One electron on the bare nuclei of H₂ClFSi (SMILES F[SiH2]Cl)

The 5 nuclei of H₂ClFSi are fixed by this idealized Z-matrix, in bohr and degrees:
F1
Si2 F1 3.05
Cl3 Si2 3.85 F1 109
H4 Si2 2.8 F1 110 Cl3 −120
H5 Si2 2.8 F1 110 Cl3 120
One nonrelativistic electron in ℝ³ has H = −½Δ − Σ Zᵢ/rᵢ in atomic units. We enclose the deepest levels of this ion, H₂ClFSi⁴¹⁺.

Bounds are rounded outwards (lower ones down, upper ones up). Percentages come from the printed numbers.

Near a nucleus Z, the other 4 attract by Φ + U₁ + U₂ + …, where the multipole Uₗ has the angular mean square (Mₗrˡ)²/(2l+1), so M₁ is the field. Its 1s level should be near e = −Z²/2 − Φ. Distances are shown rounded, but all sums use them unrounded.
F1: Φ = 14/3.05 + 17/5.64 + 2×1/4.79 ≈ 8.023, so e ≈ −48.523. The fields, 1.5 from Si2, 0.54 from Cl3, 0.044 from H4 and 0.044 from H5, combine to M₁ = 2.01; M₂ = 0.545 and M₃ = 0.163.
Si2: Φ = 9/3.05 + 17/3.85 + 2×1/2.8 ≈ 8.081, so e ≈ −106.081. The fields, 1.1 from Cl3, 0.97 from F1, 0.13 from H4 and 0.13 from H5, combine to M₁ = 1.09; M₂ = 0.301 and M₃ = 0.170.
Cl3: Φ = 9/5.64 + 14/3.85 + 2×1/5.46 ≈ 5.599, so e ≈ −150.099. The fields, 0.94 from Si2, 0.28 from F1, 0.034 from H4 and 0.034 from H5, combine to M₁ = 1.25; M₂ = 0.286 and M₃ = 0.068.

Cutting space into disjoint balls and their exterior, with Neumann conditions, lowers every level. For a nucleus alone in a ball of radius d, the slopes of hydrogen's regular s and p solutions at Zd give floors, in units of Z²: Cl (d = 0.9) has its first two levels above −0.501×289 and −0.126×289; Si (d = 0.9) has its first two levels above −0.501×196 and −0.129×196; F (d = 1.1) has its first two levels above −0.501×81 and −0.142×81; H (d = 0.6) has no level under −2.557. In Cl3's ball the others attract by at most Σ Z/(distance − 0.9) ≈ 9/4.74 + 14/2.95 + 2×1/4.56, which rounds up to 7.1. The exterior's potential is harmonic, so it is lowest on some ball's surface. For each ball, here are that attraction, the floors under its first two levels, and the floor under the potential on its surface.
ball | others | first | second | surface
F1 | 11.5 | −52.1 | −23.1 | −19.7
Si2 | 11.1 | −109.3 | −36.4 | −26.7
Cl3 | 7.1 | −151.9 | −43.6 | −26.0
H4 (the worst H) | 12.3 | −14.9 | – | −14.0
So at most 3 levels lie under ρ = −43.6, set by Cl3's second level, and the ground energy is at least −151.9, against −882 for the united atom.

With that count, Temple's lower bound lies about σ²/(−43.6 − e) under the energy of a trial function with variance σ². A plain 1s has σ² ≈ M₁²/Z² + 9M₂²/2Z⁴ + 45M₃²/Z⁶. The factor 1 + Σ Uₗ(1/(lZ²) + r/((l+1)Z)), over l ≤ L, cancels those multipoles and gains about 9M₁²/4Z⁴ + 15M₂²/2Z⁶ + 525M₃²/8Z⁸.
F1: σ² ≈ 2.01²/81 + 0.545²/1458 + 0.163²/11810 ≈ 0.050, and with every remainder bounded it is at most 0.051, costing 0.051/4.92 = 0.010. Polarizing gains 0.0014 + 4.2×10⁻⁶ + 4.1×10⁻⁸, and leaves σ² ≤ 0.00029, 1.8×10⁻⁵, 1.5×10⁻⁵ for L = 1, 2, 3.
Si2: σ² ≈ 1.09²/196 + 0.301²/8537 + 0.170²/167323 ≈ 0.0061, and with every remainder bounded it is at most 0.0061, costing 0.0061/62.5 = 9.8×10⁻⁵. Polarizing gains 7.0×10⁻⁵ + 9.0×10⁻⁸ + 1.3×10⁻⁹, and leaves σ² ≤ 1.1×10⁻⁵, 2.2×10⁻⁷, 3.6×10⁻⁸ for L = 1, 2, 3.
Cl3: σ² ≈ 1.25²/289 + 0.286²/18560 + 0.068²/536390 ≈ 0.0054, and with every remainder bounded it is at most 0.0055, costing 0.0055/106 = 5.2×10⁻⁵. Polarizing gains 4.2×10⁻⁵ + 2.5×10⁻⁸ + 4.4×10⁻¹¹, and leaves σ² ≤ 4.8×10⁻⁶, 2.3×10⁻⁸, 1.3×10⁻⁸ for L = 1, 2, 3.

Lehmann's method treats the 3 functions together: if (H−λ)(H−ρ) is negative on the span of m of them, m levels lie between λ and ρ. Terms between sites are bounded by Cauchy–Schwarz. This and Ritz's upper bounds take 0.2 s of interval arithmetic. The table has each level's enclosure without polarization, its widths before rounding as L grows, and the best enclosure.
level | near | L=0 | widths at L=1, 2, 3 | best | width/Φ
1 | Cl3 | [−150.099257, −150.099205] | 4×10⁻⁸, 2×10⁻¹⁰, 1×10⁻¹⁰ | [−150.099247949, −150.099247948] | 2×10⁻⁸%
2 | Si2 | [−106.080788, −106.080689] | 2×10⁻⁷, 3×10⁻⁹, 5×10⁻¹⁰ | [−106.080759432, −106.080759431] | 1×10⁻⁸%
3 | F1 | [−48.534, −48.523] | 6×10⁻⁵, 3×10⁻⁶, 3×10⁻⁶ | [−48.524751, −48.524747] | 5×10⁻⁵%

To more digits F1's e is in [−48.5233525, −48.5233524], so level 3 lies between 0.00139 and 0.00140 below it. The balls' −151.9 was 1.2% too low.